A lower bound from overlapping impurity models for [6]dendralene in the Hubbard model

The molecule is C₁₂H₁₄, with the SMILES C=CC(=C)C(=C)C(=C)C(=C)C=C. Its 12 carbons, numbered in that order, have one π orbital each, and the 11 bonds are 1–2–3–4, 5–6, 7–8, 9–10, 11–12, 3–5, 5–7, 7–9 and 9–11. The Hamiltonian is H = −Σ tᵢⱼhᵢⱼ + U Σ nᵢ↑nᵢ↓, where hᵢⱼ = Σσ (c†ᵢσ cⱼσ + h.c.) hops along a bond. The hopping tᵢⱼ is 0.9 on 2–3, 3–5, 5–7, 7–9 and 9–11, and 1.1 on the other bonds, with U = 2.

We bound E₀, the lowest energy of this finite lattice model with 12 π electrons, by writing H as small impurity models plus free electrons.

Bounds are rounded outwards (lower ones down, upper ones up). Gaps and their percentages come from the printed numbers.

The Hückel levels are ±2.177, ±1.796, ±1.318, ±0.918, ±0.674 and ±0.556, so 12 free electrons close a shell below a gap of 1.112. The best determinant found, which breaks spin symmetry with |n↑ − n↓| up to 0.37, gives −8.897 and a Lanczos vector of spin 0 over 853,776 determinants gives E₀ ≤ −9.964. The difference, 1.067, serves as the correlation energy.

Let P be the spin-summed density matrix of free electrons at a temperature τ. For τ = 0.5, the best of seven tried for single atoms, the chemical potential is 0.00 and the occupations, each rounded from its full value, are 1.97, 1.95, 1.87, 1.72, 1.59, 1.50, 0.50, 0.41, 0.28, 0.13, 0.05 and 0.03. In P, atom i is tied to just one other orbital, its bath fᵢ ∝ Σ Pᵢⱼcⱼ over j ≠ i. Since 2n↑n↓ = (n − 1)² + (n − 1), we take from H, for each atom, the two-orbital piece (nᵢ − 1)² − vΣσ(c†ᵢσfᵢσ + h.c.), with fᵢ normalized. What remains has no interaction, and the lowest energies of all the parts add up to a lower bound, although the fᵢ overlap. A piece's lowest energy is 0.5 − √(0.25 + 4v²). Below, fᵢ is row i of 100P, rounded and without its smallest entries, for the first of the equivalent atoms; v is tuned; and the slack is the piece's mean in the symmetry-averaged trial state less its bound.

atoms | fᵢ ∝ | v | energy ≥ | slack
1, 12 | 73c₂ − 13c₄ − 6c₅ | 0.42 | −0.4776 | 0.022
2, 11 | 73c₁ + 41c₃ − 6c₆ − 3c₇ | 0.61 | −0.8185 | 0.032
3, 9 | 66c₄ + 41c₂ + 38c₅ − 6c₈ − 3c₉ | 0.62 | −0.8371 | 0.057
4, 10 | 66c₃ − 13c₁ − 12c₆ − 6c₇ | 0.32 | −0.3122 | 0.046
5, 7 | 67c₆ + 38c₃ + 38c₇ − 6c₁ − 6c₁₀ − 3c₁₁ | 0.66 | −0.9116 | 0.054
6, 8 | 67c₅ − 12c₄ − 12c₈ − 6c₂ − 6c₉ | 0.34 | −0.3441 | 0.043

The 12 pieces add up to at least −7.4022. H's one-body matrix less theirs has eigenvalues e = ±0.845, ±0.532, ±0.201, ±0.040, ±0.005 and ±0.0002, and the remainder is Σ e(n − 1) over those orbitals. With 12 electrons Σ e(n − 1) is at least −3.247, so E₀ ≥ −3.247 − 7.4022 = −10.6492. The 12 pieces' slacks add up to 0.508, which is 74% of the 0.6852 between this and the upper bound. The pieces take so much hopping that the gap at the Fermi level shrinks from 1.112 to almost nothing in the remainder.

With P unrounded, τ sets how far the baths reach. A piece can also be a bond with its baths (orthogonalized to it and each other), any one-body terms and tuned shares of U. Each bound is found and verified in about 0.08 s for atoms and 0.4 s for bonds, and gaps are shares of the correlation energy.

τ | neighbours' share of Σ Pᵢⱼ², i ≠ j | E₀ ≥ from 12 atoms | gap | E₀ ≥ from 11 bonds | gap
0.1 | 90% | −10.869 | 85% | −10.068 | 9.7%
0.2 | 91% | −10.772 | 76% | −10.088 | 12%
0.3 | 94% | −10.668 | 66% | −10.100 | 13%
0.5 | 97% | −10.642 | 64% | −10.085 | 11%
0.7 | 99% | −10.725 | 71% | −10.066 | 9.6%
1 | 99% | −10.873 | 85% | −10.050 | 8.1%
2 | >99.9% | −11.124 | 109% | −10.050 | 8.1%

At τ = 1, the 14 connected triples with their baths (up to six orbitals, 17 s) give E₀ ≥ −10.019, a gap of 5.2%. Without baths, the bounds and gaps are −14.879 (461%) for atoms, −12.295 (218%) for bonds, −10.919 (90%) for triples and −10.111 (14%) for connected sets of four. At best, −10.019 ≤ E₀ ≤ −9.964. At other U, the best of those temperatures give:

U | best determinant | E₀ ≤ | τ | E₀ ≥ from atoms | gap | τ | E₀ ≥ from bonds | gap
0.5 | −13.3780 | −13.4475 | 0.2 | −13.5204 | 105% | 0.1 | −13.4548 | 11%
1 | −11.878 | −12.154 | 0.3 | −12.404 | 91% | 0.1 | −12.183 | 11%
4 | −5.280 | −6.931 | 1 | −8.120 | 72% | 2 | −7.060 | 7.8%
8 | −2.779 | −4.020 | 2 | −5.137 | 90% | 2 | −4.160 | 11%